Is there a complete gap above band 1 of a square lattice with plane group p4?

An atom in the infinite continuum has H = −∇² + V with

V = 1.5 (cos x + cos y) − (cos 2x + cos 2y) − [cos(2x − y) + cos(x + 2y)].

Lengths are in units of a/2π and energies of (2πħ/a)²/2m, for a square of side a. Reciprocal vectors G = (h, j) have integer entries, and |G|² = h² + j². Bound Δ = min E₂(k) − max E₁(k), over the whole Brillouin zone of the primitive cell.

Bounds are rounded outwards (lower ones down, upper ones up), and squared distances are rounded up. Percentages and bounds on Δ come from the printed numbers, unless marked “before rounding” or “by slope”.

Term by term V ≥ −(1.5×2 + 1×2 + 1×2) = −7, and subdividing the cell proves V ≥ v = −3.01. Treated as separate oscillators (uncertified), the wells give Δ ≈ 1.0.

well at (in units of π) | per primitive cell | V | curvatures κ | quanta √(2κ) | lowest level
(1, 1) | 1 | −3.00 | 0.500, 0.500 | 1.00, 1.00 | −2.00
(0, 0) | 1 | −1.00 | 7.50, 7.50 | 3.87, 3.87 | 2.87

Symmetry and time reversal leave 1/4 of the zone, a triangle with corners Γ = (0, 0), M = (1/2, 1/2) and M′ = (1/2, −1/2), where |k|² ≤ 1/2. Plane waves up to a cutoff give upper bounds. On the rest H(k) ≥ d(G) = (|G| − |k|max)² − 3.01. If every d exceeds −0.1, subtracting Σ V|G⟩⟨G|V/(d + 0.1) over them (Schur) gives a lower matrix, whose levels below −0.1 are lower bounds at every k. Where a coarse search puts the edges, the two matrices give:

G² up to | waves | least d | E₁ at M | E₂ at X = (1/2, 0)
2 | 9 | (√4 − 0.707)² − 3.01 ≈ −1.3 | ≤ −1.31, no lower bound | ≤ −0.04, no lower bound
5 | 21 | (√8 − 0.707)² − 3.01 ≈ 1.5 | [−1.68, −1.56] | [−0.74, −0.45]
13 | 45 | (√16 − 0.707)² − 3.01 ≈ 7.8 | [−1.5944, −1.5904] | [−0.5245, −0.5161]
29 | 97 | (√32 − 0.707)² − 3.01 ≈ 21.5 | [−1.59274, −1.59273] | [−0.52038, −0.52035]

With 97 waves, the symmetry points and corners show that Δ ≤ −0.52 + 1.6 = 1.08:

k | levels for V = 0 | E₁ | E₂
Γ | 0, 1 (×4) | [−1.64, −1.63] | [−0.17, −0.16]
X = (1/2, 0) | 1/4 (×2) | [−1.62, −1.61] | [−0.53, −0.52]
M | 1/2 (×4) | [−1.60, −1.59] | [−0.52, −0.51]

In between, use that H(k) − |k|² is affine in k. Cut the domain into six cells and freeze the lowest state of each centre. Its energy is at least E₁ and convex in k, so the corners prove E₁ ≤ −1.54:

corners | top Ritz value there
Γ, (1/4, 1/4), (1/2, 0) | −1.57, −1.59, −1.54
Γ, (1/2, 0), (1/4, −1/4) | −1.57, −1.54, −1.59
(1/4, −1/4), (1/2, −1/4), M′ | −1.57, −1.58, −1.55
(1/4, −1/4), (1/2, 0), (1/2, −1/4) | −1.57, −1.58, −1.58
(1/4, 1/4), (1/2, 1/4), (1/2, 0) | −1.57, −1.58, −1.58
(1/4, 1/4), M, (1/2, 1/4) | −1.57, −1.55, −1.58

For E₂, cut the domain afresh, and in each cell add to the lower matrix a large multiple of the projector on the centre's lowest state. That has rank one, so the least eigenvalue μ is still at most E₂. For any point c, μ − |k − c|² is concave in k, so its least value at the corners bounds the whole cell. With rounded entries this gives E₂ ≥ −0.59:

corners | μ there | c | squared distance to c | least difference
Γ, (1/4, 1/4), (1/2, 0) | −0.23, −0.44, −0.58 | (1/2, 0) | 0.25, 0.13, 0 | −0.58
Γ, (1/2, 0), (1/4, −1/4) | −0.23, −0.59, −0.44 | (1/2, 0) | 0.25, 0, 0.13 | −0.59
(1/4, −1/4), (1/2, −1/4), M′ | −0.44, −0.53, −0.56 | (0.5, −0.44) | 0.10, 0.04, 0.01 | −0.57
(1/4, −1/4), (1/2, 0), (1/2, −1/4) | −0.46, −0.54, −0.53 | (0.5, −0.1) | 0.09, 0.01, 0.03 | −0.56
(1/4, 1/4), (1/2, 1/4), (1/2, 0) | −0.46, −0.53, −0.53 | (0.5, 0.12) | 0.08, 0.02, 0.02 | −0.55
(1/4, 1/4), M, (1/2, 1/4) | −0.44, −0.56, −0.53 | (0.5, 0.44) | 0.10, 0.01, 0.04 | −0.57

Conversely, E₁ ≥ −1.592737 at M′ and E₂ ≤ −0.520359 at X = (1/2, 0), so Δ ≤ 1.072378. The slack is the distance to that, as a share of its size. Now bisect the worst cell repeatedly, each half keeping its parent's bound if that is better. Here the corner values and distances aren't rounded. For comparison, the last column uses only that √(E + 3.01) has slope at most 1 in k, with at least as many cells.

cells | max E₁ ≤ | min E₂ ≥ | Δ ≥ | slack | time | Δ ≥, by slope
1 + 1 | −1.33 | −0.96 | 0.37 | 65% | 12 ms | −1.78
6 + 6 | −1.54 | −0.59 | 0.95 | 11% | 0.1 s | −0.26
24 + 24 | −1.587 | −0.529 | 1.058 | 1.3% | 0.5 s | 0.39
100 + 100 | −1.59272 | −0.52066 | 1.07206 | 0.030% | 1.5 s | 0.79
100 + 400 | −1.592723 | −0.520373 | 1.072350 | 0.0026% | 4.1 s | 0.94

So 1.072350 ≤ Δ ≤ 1.072378, and the gap is complete. Before rounding, the cutoff's uncertainty in the two levels behind the upper bound makes up 74% of this interval. Discarding the cells whose bounds rule them out puts the maximum within 0.016 of M′ and the minimum within 0.08 of X = (1/2, 0), up to symmetry, so the gap is indirect. The oscillator estimate is about 0.93 times the gap.

The same proof at other depths gives:

V scaled by | max E₁ | min E₂ | Δ
0.25 | [0.06, 0.07] | [0.31, 0.32] | [0.24, 0.26]
0.5 | [−0.45, −0.44] | [0.15, 0.16] | [0.59, 0.61]
0.75 | [−1.01, −1.00] | [−0.15, −0.14] | [0.85, 0.87]
1 | [−1.592737, −1.592723] | [−0.520373, −0.520359] | [1.072350, 1.072378]